A two-dimensional donor in a lens-shaped cavity and an electric field

Hard parabolas keep an electron to r + z < 4 and r − z < 4, with H = −½∇² − 1/r + z, in effective atomic units. Enclose E, the lowest level that is odd in y, in the continuum (y, z) plane.

Bounds are rounded outwards (lower ones down, upper ones up), as are the least and greatest ratios before they are added. Gaps come from the printed numbers.

The cavity runs from z = −2 to 2, so the free atom gives E ≥ −2/9 − 2.

With ξ = r + z, η = r − z and ψ = y f(ξ)g(η), r(H − ε)ψ/ψ = α(ξ) + β(η) − 1, where
  αf = −ξf″ − 1.5f′ + (0.25ξ² − ½εξ)f,
  βg = −ηg″ − 1.5g′ + (−0.25η² − ½εη)g.
For positive f and g that vanish at the wall, min α + min β ≥ 1 proves E ≥ ε, and max α + max β ≤ 1 proves E ≤ ε, since (H − ε)ψ/ψ then has one sign (Barta). Put ξ = 4t in f and η = 4t in g, with derivatives in t from now on. When a quotient's numerator and denominator are expanded in t^j(1 − t)^(n − j), it is a weighted mean of the ratios of their coefficients.

At ε = −0.07:
  αf = −0.25t f″ − 0.375f′ + (0.14t + 4t²)f, and a finite α needs f″(1) = −(3/2)f′(1),
  f = (1 − t)(46 − 78t + 33t² + 38t³ − 51t⁴ + 24t⁵ − 4t⁶) = 46 − 124t + 111t² + 5t³ − 89t⁴ + 75t⁵ − 28t⁶ + 4t⁷,
  α = (46.5 − 85.81t + 67.705t² − 12.255t³ − 83.18t⁴ + 197.36t⁵ − 200.64t⁶ + 95.44t⁷ − 16t⁸)/(46 − 78t + 33t² + 38t³ − 51t⁴ + 24t⁵ − 4t⁶),
  with ratios 46.5/46 ≈ 1.0109, 286.19/290 ≈ 0.9869, 769.035/775 ≈ 0.9923, 1195.965/1174 ≈ 1.0187, 1122.77/1124 ≈ 0.9989, 696.84/706 ≈ 0.9870, 285.375/287 ≈ 0.9943, 69.805/70 ≈ 0.9972, 9.12/8 ≈ 1.1400.
  βg = −0.25t g″ − 0.375g′ + (0.14t − 4t²)g, and a finite β needs g″(1) = −(3/2)g′(1),
  g = (1 − t)(5 + 4t + 4t² − t³ − 2t⁴ − 5t⁵ + 3t⁶) = 5 − t − 5t³ − t⁴ − 3t⁵ + 8t⁶ − 3t⁷,
  β = (0.375 + 1.075t − 5.94t² + 2.56t³ + 22.485t⁴ − 35.655t⁵ + 7.3t⁶ + 20.42t⁷ − 12t⁸)/(5 + 4t + 4t² − t³ − 2t⁴ − 5t⁵ + 3t⁶),
  with ratios 0.375/5 ≈ 0.0750, 4.075/44 ≈ 0.0926, 12.085/172 ≈ 0.0703, 10.495/387 ≈ 0.0271, 10.06/543 ≈ 0.0185, 19.71/477 ≈ 0.0413, 4.82/250 ≈ 0.0193, 5.68/70 ≈ 0.0811, 0.62/8 ≈ 0.0775.
Since 0.986 + 0.018 > 1, E ≥ −0.07.

At ε = 0.01:
  αf = −0.25t f″ − 0.375f′ − (0.02t − 4t²)f,
  f = (1 − t)(44 − 71t + 23t² + 46t³ − 55t⁴ + 25t⁵ − 4t⁶) = 44 − 115t + 94t² + 23t³ − 101t⁴ + 80t⁵ − 29t⁶ + 4t⁷,
  α = (43.125 − 75.255t + 42.67t² + 35.29t³ − 139.17t⁴ + 237.6t⁵ − 220.5t⁶ + 100.08t⁷ − 16t⁸)/(44 − 71t + 23t² + 46t³ − 55t⁴ + 25t⁵ − 4t⁶),
  with ratios 43.125/44 ≈ 0.9801, 269.745/281 ≈ 0.9599, 723.385/758 ≈ 0.9543, 1125.955/1157 ≈ 0.9732, 1062.155/1115 ≈ 0.9526, 668.295/704 ≈ 0.9493, 277.375/287 ≈ 0.9665, 65.885/70 ≈ 0.9412, 7.84/8 ≈ 0.9800.
  βg = −0.25t g″ − 0.375g′ − (0.02t + 4t²)g,
  g = (1 − t)(7 + 7t + 6t² − 3t³ − t⁴ − 9t⁵ + 5t⁶) = 7 − t² − 9t³ + 2t⁴ − 8t⁵ + 14t⁶ − 5t⁷,
  β = (1.11t − 3.265t² − 12.245t³ + 46.935t⁴ − 53.605t⁵ + 4.18t⁶ + 35.9t⁷ − 20t⁸)/(7 + 7t + 6t² − 3t³ − t⁴ − 9t⁵ + 5t⁶),
  with ratios 0/7 ≈ 0.0000, 1.11/63 ≈ 0.0176, 4.505/251 ≈ 0.0179, −8.525/572 ≈ −0.0149, −24.415/809 ≈ −0.0302, −14.765/714 ≈ −0.0207, −23.14/375 ≈ −0.0617, −1.86/105 ≈ −0.0177, −0.99/12 ≈ −0.0825.
Since 0.981 + 0.018 < 1, E ≤ 0.01.

Polynomials fitted to flatten α and β do better, and are checked exactly. Numerical solutions guide the fits and each ε. The ranges are taken at ε ≈ E, and gaps are relative to the free level's binding 2/9. Degree 2 gave no enclosure.
degree | range of α | range of β | lower | upper | relative gap | seconds
3 | 0.49 | 1.4 | −1.4 | 0.5 | 8.6 | 0.2
4 | 0.12 | 0.26 | −0.21 | 0.17 | 1.7 | 0.2
6 | 0.014 | 0.021 | −0.043 | −0.013 | 0.14 | 0.2
8 | 5.0e-4 | 0.0010 | −0.0291 | −0.0278 | 0.0059 | 0.2
11 | 1.2e-6 | 3.3e-6 | −0.0284645 | −0.0284607 | 1.7e-5 | 0.2
15 | 2.1e-10 | 3.2e-10 | −0.02846262696 | −0.02846262650 | 2.1e-9 | 0.3
α and β approach the separation constants 0.9827 and 0.0173 (uncertified).

Varying the coefficient of z:
coefficient of z | lower | upper
−1 | −0.02847 | −0.02846
0 | 0.20148 | 0.20149
1 | −0.02847 | −0.02846
2 | −0.62384 | −0.62383
E is concave in that coefficient, so at 1 the chords give −0.60 ≤ ⟨z⟩ ≤ −0.22.